Necessary and sufficient conditions for the well e^(−3r) (1 + e^(−r))² to bind

In the continuum in three dimensions, H = −∇² − g v(r) (ħ = 1, mass ½), with v(r) = e^(−3r) (1 + e^(−r))². For angular momenta ℓ = 0, 1, 3, 4, 5, 7 and 10, bound the coupling at which the first bound state appears.

Bounds and their coefficients are rounded outwards (lower bounds down, sufficient couplings up). The table of lower bounds and the errors come from the printed numbers.

With t = ln r and λ = ℓ + ½, a sector binds exactly when some w(t), which stands for √r times the radial function, has ∫(w′² + λ²w²) dt < g∫q w² dt, where q = r²v. Hölder's inequality and the sharp Sobolev inequality on the line then require g^p I(p) ≥ C(2λ)^(2p−1), with I(p) = ∫q^p dt and C = p^p Γ(p)²/((p − 1)^(p−1) Γ(2p)) (Glaser–Martin–Grosse–Thirring). p = 1 is Bargmann's condition.

I(1) = ∫ [r e^(−3r) + 2r e^(−4r) + r e^(−5r)] dr = 1/9 + 1/8 + 1/25 = 497/1800 ≈ 0.276111, so g ≥ 3600λ/497
I(5/4) = ∫ r^(3/2) (1 + e^(−r))^(5/2) e^(−15r/4) dr ≈ 0.151090, so g ≥ 11.694λ^(6/5)
I(3/2) = ∫ r²(1 + e^(−r))³e^(−9r/2) dr = 22543143424/266468362875 ≈ 0.0845997, so g ≥ 13.251λ^(4/3)
I(2) = ∫ [r³e^(−6r) + 4r³e^(−7r) + 6r³e^(−8r) + 4r³e^(−9r) + r³e^(−10r)] dr = 1/216 + 24/2401 + 9/1024 + 8/2187 + 3/5000 ≈ 0.0276725, so g ≥ 13.882λ^(3/2)
I(3) = ∫ [r⁵e^(−9r) + 6r⁵e^(−10r) + 15r⁵e^(−11r) + 20r⁵e^(−12r) + 15r⁵e^(−13r) + 6r⁵e^(−14r) + r⁵e^(−15r)] dr = 40/177147 + 9/12500 + 1800/1771561 + 25/31104 + 1800/4826809 + 45/470596 + 8/759375 ≈ 0.00324468, so g ≥ 13.043λ^(5/3)
I(4) = ∫ [r⁷e^(−12r) + 8r⁷e^(−13r) + 28r⁷e^(−14r) + 56r⁷e^(−15r) + 70r⁷e^(−16r) + 56r⁷e^(−17r) + 28r⁷e^(−18r) + 8r⁷e^(−19r) + r⁷e^(−20r)] dr ≈ 0.000404878, so g ≥ 12.096λ^(7/4)
I(6) ≈ 6.88628×10⁻⁶, so g ≥ 10.816λ^(11/6)
p → ∞ is Hardy's bound. q peaks at r ≈ 0.535, where dq/dr = −r(3r − 2)e^(−3r) − 4r(2r − 1)e^(−4r) − r(5r − 2)e^(−5r) vanishes, and q ≤ 0.14458 gives g ≥ 6.9165λ².

The resulting lower bounds on g are:
ℓ | p = 1 | 5/4 | 3/2 | 2 | 3 | 4 | 6 | ∞
0 | 3.62 | 5.09 | 5.258 | 4.90 | 4.10 | 3.59 | 3.03 | 1.72
1 | 10.8 | 19.0 | 22.7 | 25.50 | 25.63 | 24.5 | 22.7 | 15.5
3 | 25.3 | 52.5 | 70.4 | 90.8 | 105.2 | 108.33 | 107.5 | 84.7
4 | 32.5 | 71.0 | 98.4 | 132 | 159 | 168.1 | 170.46 | 140
5 | 39.8 | 90.4 | 128 | 179 | 223 | 238.9 | 246.26 | 209
7 | 54.3 | 131 | 194 | 285 | 374 | 411 | 434.8 | 389
10 | 76.0 | 196 | 304 | 472 | 656 | 740 | 805 | 762

As v never rises, the s wave also needs √g ∫√v dr ≥ π/2 (Calogero–Cohn), and ∫√v dr = 16/15 ≈ 1.06667 gives g ≥ 2.16. Martin's s-wave condition is g² ∫v dr ∫r²v dr ≥ 1. Here ∫v dr = 1/3 + 1/2 + 1/5 = 31/30 ≈ 1.03333 and ∫r²v dr = 2/27 + 1/16 + 2/125 = 8239/54000 ≈ 0.152574, so g ≥ 2.51.

Any trial w gives a sufficient coupling, the left side's integral over the right's. Calogero's has a kink at r = R, and the Sobolev optimizers are smooth.
ℓ = 0: √min(r/R, R/r) with R = 0.49 gives 1/0.16262, or 6.15. √sech(ln(r/0.46)) gives (3π/8)/0.222666, or 5.2909.
ℓ = 1: min(r/R, R/r)^(3/2) with R = 0.51 gives 3/0.083130, or 36.1. sech²(3 ln(r/0.48)/4) gives (24/5)/0.182708, or 26.28.
ℓ = 3: min(r/R, R/r)^(7/2) with R = 0.53 gives 7/0.039883, or 176. sech³(7 ln(r/0.51)/6) gives (64/5)/0.117561, or 108.88.
ℓ = 4: min(r/R, R/r)^(9/2) with R = 0.54 gives 9/0.031422, or 287. sech⁵(9 ln(r/0.51)/10) gives (1536/77)/0.116722, or 170.91.
ℓ = 5: min(r/R, R/r)^(11/2) with R = 0.54 gives 11/0.025892, or 425. sech⁵(11 ln(r/0.52)/10) gives (512/21)/0.0987957, or 246.79.
ℓ = 7: min(r/R, R/r)^(15/2) with R = 0.54 gives 15/0.019117, or 785. sech⁸(15 ln(r/0.52)/16) gives (98304/2431)/0.0919165, or 439.94.
ℓ = 10: min(r/R, R/r)^(21/2) with R = 0.51 gives 21/0.013685, or 1535. sech⁸(21 ln(r/0.53)/16) gives (688128/12155)/0.0677192, or 836.0.

A validated node count gives the true thresholds, and relative errors are measured from the middle of its interval. The table has them for the better upper bound and for the best finite p above. Its last columns share out the latter's loss, unless that is negligible, between the two inequalities, in the true state (uncertified).
ℓ | between | upper bound's error | p | its error | Hölder's share | Sobolev's
0 | 5.28561 and 5.28562 | 0.10% | 3/2 | 0.52% | 85% | 15%
1 | 26.007 and 26.008 | 1.0% | 3 | 1.5% | 62% | 38%
3 | 108.675 and 108.676 | 0.19% | 4 | 0.32% | 62% | 38%
4 | 170.720 and 170.721 | 0.11% | 6 | 0.15% | 61% | 39%
5 | 246.589 and 246.590 | 0.081% | 6 | 0.13% | 62% | 38%
7 | 439.815 and 439.816 | 0.028% | 6 | 1.1% | 53% | 47%
10 | 833.39 and 833.40 | 0.31% | 6 | 3.4% | 53% | 47%